Electrons at fillings 2/9, 3/8 and 5/7 of the lowest Landau level, above a metal gate

Spin-polarized electrons on the infinite plane are confined to the lowest Landau level, with ν particles per flux quantum. Lengths are in magnetic lengths ℓ, and energies in e²/ℓ. A metal plane at distance 8 gives each charge an opposite image. The pair potential is v(r) = 1/r − 1/√(r² + 256), with transform v̂(k) = 2π(1 − exp(−16k))/k. We bound ε, the least interaction energy per particle less the uniform mean field, in this projected model.

Bounds are rounded outwards: lower ones and their terms down, and upper ones (the trial states' energies) up. Gaps and percentages come from the printed numbers.

The guiding centres Rⱼ have a structure factor s = ⟨|Σⱼ exp(ik·Rⱼ)|²⟩/N ≥ 0, averaged over angles and without the mean density's peak. Write x = k² and [f] = ∫s f exp(−x/2) dx. A particle has on average aₘ = 2ν − 2(−1)ᵐ + [Lₘ] ≥ 0 partners of relative angular momentum m, with Laguerre's Lₘ(x). The statistics make aₘ = 0 for even m. Pairs of holes can't be negative in number either, so aₘ ≥ 8 − 4/ν for odd m. With U = v̂/(4π), ε = ε₀ + [U]/2, where ε₀ = −½∫U exp(−x/2) dx = −0.59553, rounded down. Since s ≥ 0, any W ≤ U has [W] ≤ [U]. A certificate is a W whose moment the constraints bound from below. Interval arithmetic proves each inequality for all x > 0.

Those are the pair constraints. For three-fermion operators O, ⟨O†O + OO†⟩ ≥ 0 gives matrix conditions on the same unknowns. T2 is for a pair with odd m and a hole with angular momentum j about it, up to some m + j. Its diagonal is aₘ/4 + [ψ] ≥ 1, where ψ = 2(i!/(i + l)!) xˡ Lᵢ⁽ˡ⁾(x)² exp(−x/2), i = min(m, j) and l = |m − j|. T1 is for three particles, up to some total angular momentum, and starts with 3a₁ + a₃ ≥ 16 − 16/(3ν).

ν = 2/9.
W = 0.486L₀ + 0.102L₁ + 0.029L₂ + 0.008L₃ = 0.625 − 0.184x + 0.053x²/2 − 0.008x³/6 ≤ U

x | 0.5 | 1 | 1.9 | 4 | 7.7 | 10 | 15
U | 0.7071 | 0.5000 | 0.3627 | 0.2500 | 0.1802 | 0.1581 | 0.1291
W | 0.5395 | 0.4662 | 0.3619 | 0.2277 | 0.1707 | 0.1017 | −0.6725

So [W] = 0.81 − 1.25ν + 0.102a₁ + 0.008a₃, and ε ≥ −0.59553 + 0.26611 = −0.32942.

ν = 3/8.
W = 0.4448L₀ + 0.0761L₁ + 0.0185L₂ + 0.0043L₃ = 0.5437 − 0.126x + 0.0314x²/2 − 0.0043x³/6 ≤ U

x | 0.5 | 1 | 2 | 2.7 | 4 | 8 | 15
U | 0.7071 | 0.5000 | 0.3536 | 0.3043 | 0.2500 | 0.1768 | 0.1291
W | 0.4845 | 0.4327 | 0.3488 | 0.3038 | 0.2450 | 0.1736 | −0.2326

So [W] ≥ 0.36566 + 0.0632a₁ + 0.0043(3a₁ + a₃ − 16/9), and ε ≥ −0.59553 + 0.18283 = −0.41270.

ν = 5/7.
W = 0.4822L₀ + 0.0974L₁ + 0.0297L₂ + 0.0091L₃ + 0.0022L₄ + 0.0004L₅ = 0.621 − 0.1949x + 0.0742x²/2 − 0.0219x³/6 + 0.0042x⁴/24 − 0.0004x⁵/120 ≤ U

x | 0.5 | 1 | 2.2 | 4 | 7.8 | 10 | 15 | 20.1
U | 0.7071 | 0.5000 | 0.3371 | 0.2500 | 0.1790 | 0.1581 | 0.1291 | 0.1115
W | 0.5324 | 0.4597 | 0.3368 | 0.2428 | 0.1774 | 0.1487 | 0.0544 | −0.3197

So [W] ≥ 0.18381 + 0.0974(a₁ − 12/5) + 0.0091(a₃ − 12/5) + 0.0004(a₅ − 12/5), and ε ≥ −0.59553 + 0.09190 = −0.50363.

Upper bounds come from Hartree–Fock states. Uniform occupation gives νε₀, and each density wave adds its direct energy less its exchange.

State | ν = 2/9 | ν = 3/8 | ν = 5/7
uniform occupation | −0.1323 | −0.2233 | −0.4253
stripes | −0.2692 (period 4.9) | −0.3503 (period 4.2) | −0.4797 (period 4.5)
triangular Wigner crystal | −0.3047 | −0.3727 | −0.4923 (of holes)
triangular crystal of 2-particle bubbles | −0.2354 | −0.3461 | −0.4726 (of holes)

Optimized lower bounds follow, first from the pair constraints up to a given m, and last with one group of them left out.

Constraints | ν = 2/9 | ν = 3/8 | ν = 5/7 | Time
s ≥ 0 alone | −0.5956 | −0.5956 | −0.5956 | –
m ≤ 1 | −0.3531 | −0.4209 | −0.5102 | 0.03 s
m ≤ 3 | −0.3280 | −0.4149 | −0.5039 | 0.04 s
m ≤ 5 | −0.3233 | −0.4136 | −0.5035 | 0.05 s
m ≤ 7 | −0.3229 | −0.4136 | −0.5033 | 0.05 s
m ≤ 11 | −0.3227 | −0.4127 | −0.5032 | 0.07 s
m ≤ 15 | −0.3225 | −0.4127 | −0.5031 | 0.1 s
m ≤ 19 | −0.3224 | −0.4126 | −0.5031 | 0.1 s
pairs and T1 to 15 | −0.3224 | −0.4112 | −0.5031 | 0.2 s
pairs and T2 to 4 | −0.3224 | −0.4126 | −0.5031 | 0.1 s
pairs and T2 to 10 | −0.3218 | −0.4063 | −0.5015 | 0.5 s
pairs and T1 to 15 and T2 to 16 | −0.3198 | −0.4054 | −0.5005 | 0.9 s
m ≤ 19 without the statistics' zeros | −0.3226 | −0.4145 | −0.5033 | –
m ≤ 19 without aₘ ≥ 0 | −0.3947 | −0.4342 | −0.5031 | –
m ≤ 19 without hole pairs | – | – | −0.5218 | –

With gaps relative to the best trial state's gain over uniform occupation:
At ν = 2/9, −0.3198 ≤ ε ≤ −0.3047 (8.8%); T1 and T2 close 15% of the gap that pairs leave.
At ν = 3/8, −0.4054 ≤ ε ≤ −0.3727 (22%); T1 and T2 close 18% of the gap that pairs leave.
At ν = 5/7, −0.5005 ≤ ε ≤ −0.4923 (12%); T1 and T2 close 24% of the gap that pairs leave.

The first amplitudes at the relaxations' optima are uncertified, and 0 means under 0.0005.

m | 1 | 3 | 5 | 7
pseudopotential Vₘ | 0.382 | 0.216 | 0.158 | 0.127
ν = 2/9: aₘ with pair constraints | 0 | 0 | 0 | 3.39
with T1 and T2 | 0 | 0 | 1.17 | 0.86
in the best trial state | 0.03 | 0.31 | 1.03 | 1.64
ν = 3/8: aₘ with pair constraints | 0 | 1.37 | 4.63 | 0.57
with T1 and T2 | 0 | 2.41 | 2.13 | 1.08
in the best trial state | 0.46 | 1.80 | 2.13 | 1.34
ν = 5/7: aₘ with pair constraints | 2.40 | 2.40 | 3.49 | 3.83
with T1 and T2 | 2.40 | 2.63 | 3.39 | 2.88
in the best trial state | 2.45 | 2.76 | 3.12 | 3.10